Bose–Hubbard model on the two-leg ladder at filling 1/4

Each site of the infinite two-leg ladder holds any number of bosons, n = b†b. A site has 2 leg bonds and 1 rung bond.
H = −Σ_leg K_ij − ½ Σ_rung K_ij + Σ u_i, with K_ij = b_i†b_j + h.c. and u = 4n(n − 1).
Bound e, the lowest energy per site at mean density ⟨n⟩ = 1/4.

Bounds and percentage ranges are rounded outwards (lower ends down, upper ends up). Gaps and other percentages come from the printed numbers.

Anderson's bound writes H as a sum of overlapping cluster Hamiltonians h, each at least its lowest level. A chemical potential handles the density: replacing u by v = u + 2.5n shifts e by 0.625. Each h conserves N = Σ n, so small N can be diagonalized (levels at or near the minimum are rounded down, to certified floors). For the tail of large N, h is bounded by a sum of one-site floors, since ±K_ij ≤ n_i + n_j.
A leg bond has h = −K₁₂ + 0.4(v₁ + v₂). On |1, 1⟩, |2, 0⟩ (symmetrized) it is [2, −2; −2, 5.2]. For N = 0…2 the lowest levels are 0, −0.0001, 1.039. For whole n the floor is 1.6n² − 1.6n ≥ 0 on each end, so h ≥ 0 for all N.
A rung bond has 1/2 times the h of a leg bond.
So e ≥ −0.625 − 0.0001 + 1/2 × (−0.0001) ≥ −0.626.

Trial states bound e from above. The best Gutzwiller product of one-site states that was found has probabilities P(0), P(1), … ≈ 0.755, 0.240, 0.005, <0.001, … with |⟨b⟩| = 0.47. From its unrounded amplitudes, on-site energy 0.039 and hopping −0.563 give e ≤ −0.524. Products of clusters of 2 sites, holding 1/2 of the leg bonds, give −0.532. Matrix-product states of bond dimension 2, 4, 8 and 12 give −0.546, −0.556, −0.557 and −0.557.

In the table, a cluster's bonds first have equal weights within a class, each with its share of its ends. Then each u, n and bond gets its own weight. The chemical potential is optimized for every entry. Sectors up to the listed N are certified one by one, on symmetric states, which hold the lowest level by Perron–Frobenius. A star is all the bonds at one site. A double star is a bond and every bond that touches it. 'With all neighbours' adds every adjacent site, and all bonds among them. A ball of radius 2 has the sites within two steps of one, and their bonds. Gaps from the reweighted bounds to −0.557 are relative to T = 0.579, the size of the hopping energy in the matrix-product state.
clusters | sites | N ≤ | states in the largest sector | e ≥ (equal) | e ≥ (reweighted) | gap | seconds
bonds | 2, 2 | 24 | 13 | −0.626 | −0.626 | 12% | 0.2
stars | 4 | 5 | 34 | −0.626 | −0.626 | 12% | 0.06
4-rings | 4 | 5 | 14 | −0.626 | −0.626 | 12% | 0.03
double stars | 6, 6 | 7 | 396 | −0.594 | −0.586 | 5.0% | 0.5
two 4-rings on one bond | 6 | 7 | 208 | −0.587 | −0.586 | 5.0% | 0.2
bonds with all neighbours | 6, 6 | 7 | 396 | −0.587 | −0.584 | 4.7% | 0.4
balls of radius 2 | 8 | 10 | 9822 | −0.584 | −0.580 | 4.0% | 2
4-rings with all neighbours | 8 | 10 | 4904 | −0.584 | −0.580 | 4.0% | 0.9
sections 5 sites long | 10 | 12 | 73766 | −0.573 | −0.569 | 2.1% | 17

Once averaged over the lattice's symmetries, a state has the same ⟨n⟩, ⟨u⟩ and ⟨K⟩ throughout each class, and reweighting exploits that. The optimum of the equally weighted sections 5 sites long has these uncertified averages:
part | averages | its best share of the class's u or K
α: 4 sites of degree 2 | ⟨n⟩ = 0.25, ⟨u⟩ = 0.014 | 0.11
β: 4 sites of degree 3 | ⟨n⟩ = 0.25, ⟨u⟩ = 0.017 | 0.52
γ: 2 sites of degree 3 | ⟨n⟩ = 0.24, ⟨u⟩ = 0.018 | 0.37
2 rung bonds α–α | ⟨K⟩ = 0.47 | <0.01
4 leg bonds α–β | ⟨K⟩ = 0.49 | 0.32
2 rung bonds β–β | ⟨K⟩ = 0.45 | 0.56
4 leg bonds β–γ | ⟨K⟩ = 0.46 | 0.68
1 rung bond γ–γ | ⟨K⟩ = 0.42 | 0.44
After reweighting, ⟨u⟩ = 0.019 on sites, ⟨K⟩ = 0.45 on rung bonds and ⟨K⟩ = 0.48 on leg bonds. Leaving the weights of n, of u or of the bonds unoptimized gives −0.572, −0.571 or −0.573. With all weights free, also making equivalent sites agree on every P(n) up to n = 4 adds nothing visible. At the reweighted optimum (−0.569) the 10-site cluster has N = 2 and 3 with weights 0.50 and 0.50, and P(n) ≈ 0.752, 0.246, 0.002, <0.001, … on a site of degree 3, against 0.753, 0.245, 0.002, <0.001, … in the matrix-product state. Thus −0.569 ≤ e ≤ −0.557, and the Gutzwiller bound is too high by 5.6% to 7.8% of T.

With the hopping scaled by s, using reweighted balls of radius 2:
s | e ≥ | Gutzwiller e ≤ | its largest |⟨b⟩|
1/4 | −0.142 | −0.121 | 0.45
1/2 | −0.286 | −0.250 | 0.46
3/4 | −0.432 | −0.385 | 0.47
5/4 | −0.729 | −0.666 | 0.48
3/2 | −0.880 | −0.810 | 0.48
2 | −1.183 | −1.105 | 0.49
As e is concave in s, the true hopping energy at s = 1 is at least (−1.183 + 0.557)/1 = −0.626 and at most (−0.557 + 0.142)/0.75 < −0.553.